Moment bounds for a tetrahedron of two-orbital ions with seven electrons

The cluster has eight orbitals and seven electrons, with model parameters in eV:
- ions A, B, C and D: orbitals a and b at ε = 0, with a raised by 0.3; U = 4, J = 0.8
Each atom has Σ εᵢnᵢ + U Σ nᵢ↑nᵢ↓, plus Kanamori's (U − 5J/2)nᵢnⱼ − 2J Sᵢ·Sⱼ + J(c†ᵢ↑c†ᵢ↓cⱼ↓cⱼ↑ + h.c.) for each pair of its orbitals. The hopping −t Σσ (c†ᵢσ cⱼσ + h.c.) has t = 0.8 for A(a)–B(a), B(a)–C(a), C(a)–D(a), A(a)–D(a), A(a)–C(a) and B(a)–D(a); t = 0.2 for A(b)–B(b), B(b)–C(b), C(b)–D(b), A(b)–D(b), A(b)–C(b) and B(b)–D(b).

E(S) is this finite model's lowest energy with total spin S, measured from 5.7 eV, the rounded minimum without hopping. Do high-degree operators on single atoms or bilinears between atoms give the better lower bound?

Bounds are rounded outwards (lower ones down, upper ones up, after a tiny safety margin that can shift even round values). Gaps and percentages come from the printed numbers, and those marked ≤ are rounded up.

Writing n(s) for n electrons with spin s, the interacting atoms have these lowest energies at and near their fillings:
- A, B, C and D: 0(0) at 0; 1(1/2) at 0; 2(0) at 3.446; 2(1) at 1.9; 3(1/2) at 8.3

Without hopping, a lowest state has 1(1/2) on A, 2(1) on B, 2(1) on C and 2(1) on D, at 1.9 + 1.9 + 1.9. With it, numerical eigenvectors give E(1/2) ≤ −2.4975, E(3/2) ≤ −2.3996, E(5/2) ≤ −2.2131 and E(7/2) ≤ −0.7999. For certified lower bounds we minimize ⟨H⟩ over symmetric moments that make ⟨X†Y⟩ positive semidefinite for X and Y in one list for the whole cluster, in a state annihilated by Σnᵢ − 7, by the total Sᶻ − S and S⁺, and by operators that lead to an impossible sector. The list always has 1, c, c† and the bilinears within each atom.

One route adds the bilinears between atoms, which gives the D, Q and G conditions. The other makes each interacting atom's density matrix positive, and adds the spin-½ parts of its cubic operators c†cc and quintic ones c†c†ccc, with adjoints, in which just one orbital, a hopping one, appears an odd number of times. For example, with A's orbitals numbered in order, the commutator of c₁↑ with that atom's energy is 0.3c₁↑ + 4n₁↓c₁↑ + 1.6n₂↑c₁↑ + 2.4n₂↓c₁↑ − 0.8S⁻₂c₁↓ + 0.8c†₁↓c₂↓c₂↑. Spin dressing adds Sᶻc↑ + S⁻c↓, with an ion's spin and another atom's hopping electron.

constraints | moments for each S | seconds | E(1/2) ≥ | E(3/2) ≥ | E(5/2) ≥ | gap/|E(1/2)|
atomic density matrices | 51, 51, 51 | 0.3 | −4.801 | −4.801 | −3.443 | 92%
those + cubic | 107, 107, 107 | 0.5 | −3.125 | −2.930 | −2.425 | 25%
those + cubic + quintic | 227, 227, 227 | 1.2 | −3.062 | −2.893 | −2.412 | 23%
DQG | 116, 116, 116 | 0.8 | −3.073 | −2.860 | −2.2551 | 23%
DQG + atomic density matrices | 121, 121, 121 | 0.9 | −3.068 | −2.851 | −2.2551 | 23%
both routes | 281, 281, 281 | 2.0 | −2.689 | −2.546 | −2.2196 | 7.7%
both + spin dressing | 355, 355, 355 | 3.6 | −2.604 | −2.4991 | −2.2162 | 4.3%

For the doublet, which hopping takes down to −2.50 eV, the two routes do about equally well. The trial states put the quartet 97.9 meV above the doublet, but the best bracket on E(3/2) is 99.5 meV wide, so the table doesn't prove that order. These are some uncertified optimal moments for S = 1/2, each rounded on its own, where a hop is Σσ (c†c + h.c.).

mean of | first row | with cubic | DQG | last row | trial state, symmetrized
electrons in A(a) | 0.750 | 0.749 | 0.757 | 0.747 | 0.750
electrons in A(b) | 1.000 | 1.001 | 0.993 | 1.003 | 1.000
spin squared on A | 1.688 | 1.502 | 1.563 | 1.513 | 1.541
hop A(a)–B(a) | 0.833 | 0.769 | 0.660 | 0.681 | 0.665
hop A(b)–B(b) | 0.667 | 0.390 | 0.260 | 0.249 | 0.178
spin product of A and B | −0.500 | −0.438 | −0.459 | −0.442 | −0.451

Scaling every hopping changes the comparison as follows.

S | factor | E(S) ≤ | with cubic | gap | DQG | gap
1/2 | 0.25 | −0.4011 | −0.4729 | 18% | −0.879 | 119%
1/2 | 0.5 | −0.9766 | −1.212 | 24% | −1.511 | 55%
1/2 | 2 | −6.3108 | −7.634 | 21% | −7.139 | 13%
1/2 | 4 | −16.5370 | −17.677 | 6.9% | −17.049 | 3.1%
3/2 | 0.25 | −0.3852 | −0.4583 | 19% | −0.817 | 112%
3/2 | 0.5 | −0.9301 | −1.147 | 23% | −1.396 | 50%
3/2 | 2 | −6.4197 | −7.154 | 11% | −6.790 | 5.8%
3/2 | 4 | −16.9675 | −17.222 | 1.5% | −17.0555 | 0.52%
5/2 | 0.25 | −0.3581 | −0.4192 | 17% | −0.640 | 79%
5/2 | 0.5 | −0.8474 | −0.992 | 17% | −1.015 | 20%
5/2 | 2 | −5.73042 | −5.886 | 2.7% | −5.73070 | ≤0.01%
5/2 | 4 | −13.46497 | −13.5484 | 0.62% | −13.46501 | ≤0.01%